Symmetry sectors of spinless fermions on an open ladder of three rungs

The bonds ⟨ij⟩ are 1–2, 1–3, 2–4, 3–4, 3–5, 4–6, 5–6. N fermions have H = Σ [V nᵢnⱼ − t(cᵢ†cⱼ + cⱼ†cᵢ)]. Enclose the lowest eigenvalue E₀, and find its symmetry, for
  (a) N = 2; t = 1; V = 1
  (b) N = 2; t = 3 on 3–4 and 1 elsewhere; V = −2 on 3–4 and −4 elsewhere

Bounds are rounded outwards (lower ones down, upper ones up), and the distance from E₀ to the levels of any other sector is rounded down.

(a) Label each site by its occupation, and order the creation operators by site. A symmetry relabels them, and reordering gives a sign. Split the 15 states by their signs under the site swap (1 2)(3 4)(5 6) and the site swap (1 6)(2 5)(3 4). In a sector, the amplitudes of a few configurations fix the rest, and each row below gives Hψ at one of them.

Sector (+ +), on 101000, 100100: [[1, −2], [−2, 0]]. Each diagonal entry, less the sizes of the rest of its row, gives the start of a Gershgorin disc: −1, −2. So no level is below −2.

Sector (+ −), on 101000, 100100, 100010, 100001: [[1, −2, −1, 0], [−2, 0, 0, −1], [−2, 0, 0, −2], [0, −2, −2, 0]]. Its characteristic polynomial is x⁴ − x³ − 12x² + 6x + 4. At x = −3.21 − u, it is u⁴ + 13.84u³ + 59.4546u² + 80.17…u + 0.341…, which has no zero for u ≥ 0, and at x = −3.2 it has the other sign, −0.4544. So the lowest root lies between −3.21 and −3.2.

Sector (− +), on 110000, 101000, 100100, 100010: [[1, 0, −2, 0], [0, 1, 0, −1], [−1, 0, 0, 0], [0, −2, 0, 0]]. Gershgorin's discs start at −1, 0, −1, −2. So no level is below −2.

Sector (− −), on 110000, 101000, 100100, 100001, 001100: [[1, 0, −2, 0, 0], [0, 1, 0, 0, 0], [−1, 0, 0, −1, −1], [0, 0, −2, 0, 0], [0, 0, −4, 0, 1]]. Gershgorin's discs start at −1, 1, −3, −2, −3. So no level is below −3.

So −3.21 ≤ E₀ ≤ −3.2, in sector (+ −). Every level of the other sectors is at least 0.20 higher. A bound from the fully symmetric sector alone would have been false.

(b) Split the 15 states by their signs under the site swap (1 2)(3 4)(5 6) and the site swap (1 6)(2 5)(3 4).

Sector (+ +), on 101000, 100100: [[−4, −4], [−4, 0]]. Its polynomial is x² + 4x − 16. The lowest root is −2 − 2√5 ≈ −6.4721.

Sector (+ −), on 101000, 100100, 100010, 100001: [[−4, −4, −1, 0], [−4, 0, 0, −1], [−2, 0, 0, −2], [0, −2, −2, 0]]. Its polynomial is x⁴ + 4x³ − 24x² − 24x + 36 = (x² − 2x − 6)(x² + 6x − 6). The factor x² + 6x − 6 first vanishes at −3 − √15 ≈ −6.87 and x² − 2x − 6 first vanishes at 1 − √7 ≈ −1.65. The lowest root is −3 − √15 ≈ −6.8730.

Sector (− +), on 110000, 101000, 100100, 100010: [[−4, 0, −2, 0], [0, −4, −2, −1], [−1, −2, 0, 0], [0, −2, 0, 0]]. Its polynomial is x⁴ + 8x³ + 8x² − 32x + 4. At x = −5.4 − u, it is u⁴ + 13.6u³ + 53.36u² + 48.416u + 0.6736, and at x = −5.3 it is −3.6479. So the lowest root lies between −5.4 and −5.3.

Sector (− −), on 110000, 101000, 100100, 100001, 001100: [[−4, 0, −2, 0, 0], [0, −4, −2, 0, 0], [−1, −2, 0, −1, −1], [0, 0, −2, 0, 0], [0, 0, −4, 0, −2]]. Gershgorin's discs start at −6, −6, −5, −2, −6. So no level is below −6.

So E₀ = −3 − √15 ≈ −6.8730, in sector (+ −). Every level of the other sectors is at least 0.40 higher. A bound from the fully symmetric sector alone would have been false.